The 4fδ level of He⁺ beside an antiproton at R = 4 bohr

An electron in ℝ³ has H = −½Δ − 2/r_A + 1/r_B in atomic units, with A and B fixed 4 apart. In ξ = (r_A+r_B)/4 and η = (r_B−r_A)/4, 4fδ has axial angular momentum m = 2, no node in ξ and one node in η. We enclose the 4fδ eigenvalue E.

Bounds are rounded outwards (lower ones down, upper ones up). Gaps and percentages come from the printed numbers, unless stated otherwise.

At R = 0 the level is the 4f state of charge 1, at −1/32. At large R, 4fδ becomes A's n = 4 parabolic state with n₁ = 0, n₂ = 1, at −1/8. The united-atom series −1/32 estimates −0.03125, without proof.

With E = −(1/8)p², 2r_Ar_B(H−E) splits into
X = −∂(ξ²−1)∂ + 4/(ξ²−1) + p²(ξ²−1) − 4ξ on ξ > 1 and Y = −∂(1−η²)∂ + 4/(1−η²) + p²(1−η²) − 12η on |η| < 1.
Let α be X's lowest eigenvalue, and β Y's second. Both grow with p, and they cancel at the p of 4fδ. So any p and λ with α ≥ λ ≥ −β prove E ≥ −(1/8)p², and the reverse inequalities prove the reverse.

For a lower bound take p = 0.51 and λ = −11.7, and put ν = 4/2p = 200/51 and x = 1.02(ξ−1). Expand in Laguerre functions, f = x e^(−x/2) Σ cₖLₖ⁽²⁾(x), whose squared norms go as the binomials C(k+2,2). X is the diagonal 2.04(k+3/2) − ν(ν−1) − 4, plus D†D with D = x d/dx + x/2 − 149/51, minus 2.04/(x+2.04). D†D is a sum of squares that link neighbouring k. The last term is −1 plus more squares, since f²x/(x+2.04) is the minimum of (f−d)² + xd²/2.04 over a second series d with coefficients dₖ. Dropping the squares that reach k ≥ 3 can only lower X + 11.7. It leaves a diagonal tail ≥ 4.42 and this form, exact in the proof and rounded here:
−1.697c₀² + 1.029c₁² + 14.30c₂² + (1.922c₀ + 3c₁)² + 3(0.9216c₁ + 4c₂)² + (c₀ − d₀)² + 3(c₁ − d₁)² + 6(c₂ − d₂)² + 1.471(d₀ − d₁)² + 5.882(d₁ − d₂)².
Gaussian elimination, here and below on the exact form, gives the pivots 2.47 (d₀), 2.59 (c₀), 9.34 (d₁), 2.45 (c₁), 7.72 (d₂), 18.1 (c₂). Each negative one counts an eigenvalue under λ, and with no negative pivot, α ≥ −11.7.

On series Σ (2l+1)uₗPₗ⁽²⁾(η) of associated Legendre functions, Y − 11.7 has the form Σ C(l+2,4)[(2l+1)(l²+l−23.7)uₗ² + 12(l+3)(uₗ−uₗ₊₁)² + 0.2601(l+3)(l+4)(uₗ−uₗ₊₂)²/(2l+3)]. Dropping the squares that reach l ≥ 7 leaves a tail ≥ 32.3 and this symmetric 5×5 band matrix:
l | diagonal | to l+1 | to l+2 | pivot
2 | −27.39 | −60 | −1.115 | −27.4
3 | 16.57 | −360 | −6.069 | 148
4 | 1141 | −1260 | −19.86 | 278
5 | 7052 | −3360 | – | 1204
6 | 20033 | – | – | 10136
With one negative pivot, β ≥ 11.7 and E ≥ −(1/8)(0.51)² ≥ −0.03252.

For an upper bound keep every square, but set the coefficients with k ≥ 3 or l ≥ 7 to zero, which can only raise α and β. At p = 0.505, λ = −11.8 and ν = 400/101, X + 11.8 gives
−1.894c₀² + 0.3770c₁² + 12.87c₂² + (1.960c₀ + 3c₁)² + 3(0.9604c₁ + 4c₂)² + 6(−0.03960c₂)² + (c₀ − d₀)² + 3(c₁ − d₁)² + 6(c₂ − d₂)² + 1.485(d₀ − d₁)² + 5.941(d₁ − d₂)² + 14.85d₂²,
which is about −0.99 at (d₀, c₀, d₁, c₁, d₂, c₂) = (3, 8, −1, −4, 0, 1), so α < −11.8. Y − 11.8 gives Σ C(l+2,4)[(2l+1)(l²+l−23.8)uₗ² + 12(l+3)(uₗ−uₗ₊₁)² + 0.255025(l+3)(l+4)(uₗ−uₗ₊₂)²/(2l+3)]:
l | diagonal | to l+1 | to l+2 | pivot
2 | −27.91 | −60 | −1.093 | −27.9
3 | 12.95 | −360 | −5.951 | 142
4 | 1128 | −1260 | −19.47 | 226
5 | 7062 | −3360 | – | −115
6 | 27609 | – | – | 132203
With 2 negative pivots, β < 11.8 and E < −0.03187.

Keeping N Laguerre and L Legendre terms, and tuning p, gives these bounds on E. The spreads are the distances between the two bounds on α, and on β, at the true p.
N | L | α spread | β spread | lower | upper | gap/(−E) | time
0 | 0 | – | – | −0.149 | none | – | 5 ms
2 | 3 | 0.4 | 4 | −0.0422 | −0.0305 | 36% | 7 ms
2 | 5 | 0.4 | 0.02 | −0.03259 | −0.03158 | 3.1% | 7 ms
3 | 5 | 8×10⁻⁵ | 0.02 | −0.032199 | −0.032161 | 0.12% | 7 ms
3 | 7 | 8×10⁻⁵ | 4×10⁻⁶ | −0.03216361 | −0.03216340 | 0.00065% | 6 ms
4 | 7 | 3×10⁻⁶ | 4×10⁻⁶ | −0.032163537 | −0.032163519 | 5.6×10⁻⁵% | 7 ms
5 | 9 | 3×10⁻⁷ | 2×10⁻¹⁰ | −0.03216352405 | −0.03216352335 | 2.2×10⁻⁶% | 7 ms
The first row, with no squares, solves 6p + 2/p − 4/p² = 5. With long cuts but one whole group of squares omitted, the bound is −0.124 without 12(1−η) (286% too low), −0.0351 without D†D (9.1% too low), −0.0339 without the differences of the dₖ (5.4% too low) and −0.03263 without p²(1−η²) (1.5% too low). The estimate −0.03125 was 2.8% too high.

Uncertified, the eigenfunctions of X and Y for 4fδ have ⟨ξ⟩ = 6.877, ⟨ξ²⟩ = 53.84, ⟨η⟩ = 0.111 and ⟨η²⟩ = 0.260. So ⟨1/r_A⟩ = (1/2)(6.877 + 0.111)/(53.84 − 0.260) = 0.0652, ⟨1/r_B⟩ = (1/2)(6.877 − 0.111)/(53.84 − 0.260) = 0.0631. Their unrounded values give ⟨−½Δ⟩ = 0.0351 and, by the virial theorem, dE/dR = −0.00074.

Changing the number of η nodes from 1, cuts that reach a gap of 0.01% before rounding give:
level | ξ, η nodes | p | N | L | E
3dδ | 0, 0 | 0.79 | 4 | 6 | [−0.077236, −0.077233]
4fδ | 0, 1 | 0.51 | 3 | 6 | [−0.032165, −0.032163]
5gδ | 0, 2 | 0.40 | 4 | 7 | [−0.019789, −0.019788]
6hδ | 0, 3 | 0.33 | 5 | 7 | [−0.013760, −0.013758]
7iδ | 0, 4 | 0.28 | 6 | 8 | [−0.010144, −0.010143]